Closed-walk bounds for the Γ-matrix Kitaev model on a bond-depleted simple cubic lattice, K = (1, 1, 1)

Spins 3/2, each with five anticommuting Hermitian matrices Γ that square to 1, sit on an infinite simple cubic lattice with 1/6 of its bonds removed. Its 3D cell has eight sites (A1 to A8), and A8(−1,0,0) is A8 shifted by (−1,0,0) cells. Each cell's 20 bonds form three symmetry classes:
class 1, K₁ = 1: A1–A8, A1–A8(−1,0,0), A2–A7, A2–A7(−1,0,0), A3–A4, A3–A4(−1,0,0), A5–A6, A5–A6(−1,0,0) (making chains)
class 2, K₂ = 1: A1–A2, A1–A5, A2–A3, A3–A5, A4–A6, A4–A7, A6–A8, A7–A8 (making squares)
class 3, K₃ = 1: A1–A6(0,0,1), A2–A8(0,1,0), A3–A7(−1,0,−1), A4–A5(1,1,0) (making dimers)
A site uses a different Γ for each of its bonds in H = Σ K ΓᵢΓⱼ. Bound the ground-state energy per site, e, without assuming a flux sector.

Bounds are rounded outwards (lower ones down, upper ones up). Gaps come from the printed bounds.

Kitaev's mapping turns H into free Majorana fermions with conserved bond signs uᵢⱼ = −uⱼᵢ = ±1. For the best signs, e = −⟨|ε|⟩/2, averaged over the eigenvalues ε of Mᵢⱼ = iKuᵢⱼ. Row sums show |ε| ≤ 5. The moments μₙ = ⟨εⁿ⟩ count closed walks, and odd loops cancel against their reverses. Let w₁, w₂ be the mean product of iu around these loops, from −1 (π flux) to 1:
w₁: A1–A5–A6–A8, eight squares a cell
w₂: A1–A2–A3–A5, two squares a cell
With ΣK² = 5 at A1,
  μ₂ = 5
  μ₄ = 45 + 8w₁ + 2w₂
  μ₆ = 485 + 192w₁ + 48w₂ + 90v
where −1 ≤ v ≤ 1 averages the 60 further loops a cell that 6 steps can trace.

Cauchy–Schwarz gives e ≥ −√μ₂/2 ≥ −1.1181. An even polynomial that touches t = |ε| from above at 2 and 4 uses more:
  2816 + 1200t² − 48t⁴ + t⁶ − 3456t = (t − 2)²(t − 4)²(44 + 12t + t²) ≥ 0.
Averaging gives 3456⟨|ε|⟩ ≤ 7141 − 192w₁ − 48w₂ + 90v, which is at most 7471, at w₁ = −1, w₂ = −1 and v = 1. So e ≥ −7471/6912 > −1.0809.

For a trial sector, take u = 1 along each bond as listed, but −1 on A1–A8(−1,0,0), A2–A7, A3–A4, A5–A6(−1,0,0) and A7–A8, repeated in every cell. Then w₁ = −1 and w₂ = −1, and this sector has μ₄ = 35 and μ₆ = 287. Hölder's inequality gives e ≤ −√(μ₂³/μ₄)/2 ≤ −0.9449, and polynomials under |ε| of degree 8 and 32 give −1.0299 and −1.0544. An uncertified band sum is −1.0547.

Any even polynomial above |ε| on [0, 5] bounds e from below once every loop is given its worst flux. A linear program picks one of each degree, and Sturm's theorem checks it. The last two columns describe the uncertified optimum, and like the gap they use the loop relations.
degree | loop types | e ≥ | with loop relations | relative gap to −1.0544 | touches at t | w₁, w₂
2 | 0 | −1.1181 | −1.1181 | 6.0% | 2.2 | –
4 | 2 | −1.0958 | −1.0958 | 3.9% | 2.1, 5.0 | −1, −1
6 | 9 | −1.0794 | −1.0618 | 0.70% | 1.5, 3.0 | −1, −1
8 | 38 | −1.0794 | −1.0604 | 0.57% | 1.5, 2.9, 5.0 | −1, −1
10 | 241 | −1.0794 | −1.0570 | 0.25% | 1.4, 2.6, 3.4 | −0.98, −0.98
The 6558 loop relations at degree 10 are among the linear inequalities that follow when two loops' signs fix that of a third.

The best lower bound is the table's entry for degree 10 with loop relations, from a separate polynomial that isn't printed. So −1.0570 ≤ e ≤ −1.0544. At degree 10 with the loop relations, w₁ ≥ −0.88 would force e ≥ −1.0542, so over 94% of those squares have π flux; and w₂ ≥ −0.78 would force e ≥ −1.0543, so over 89% of those squares have π flux.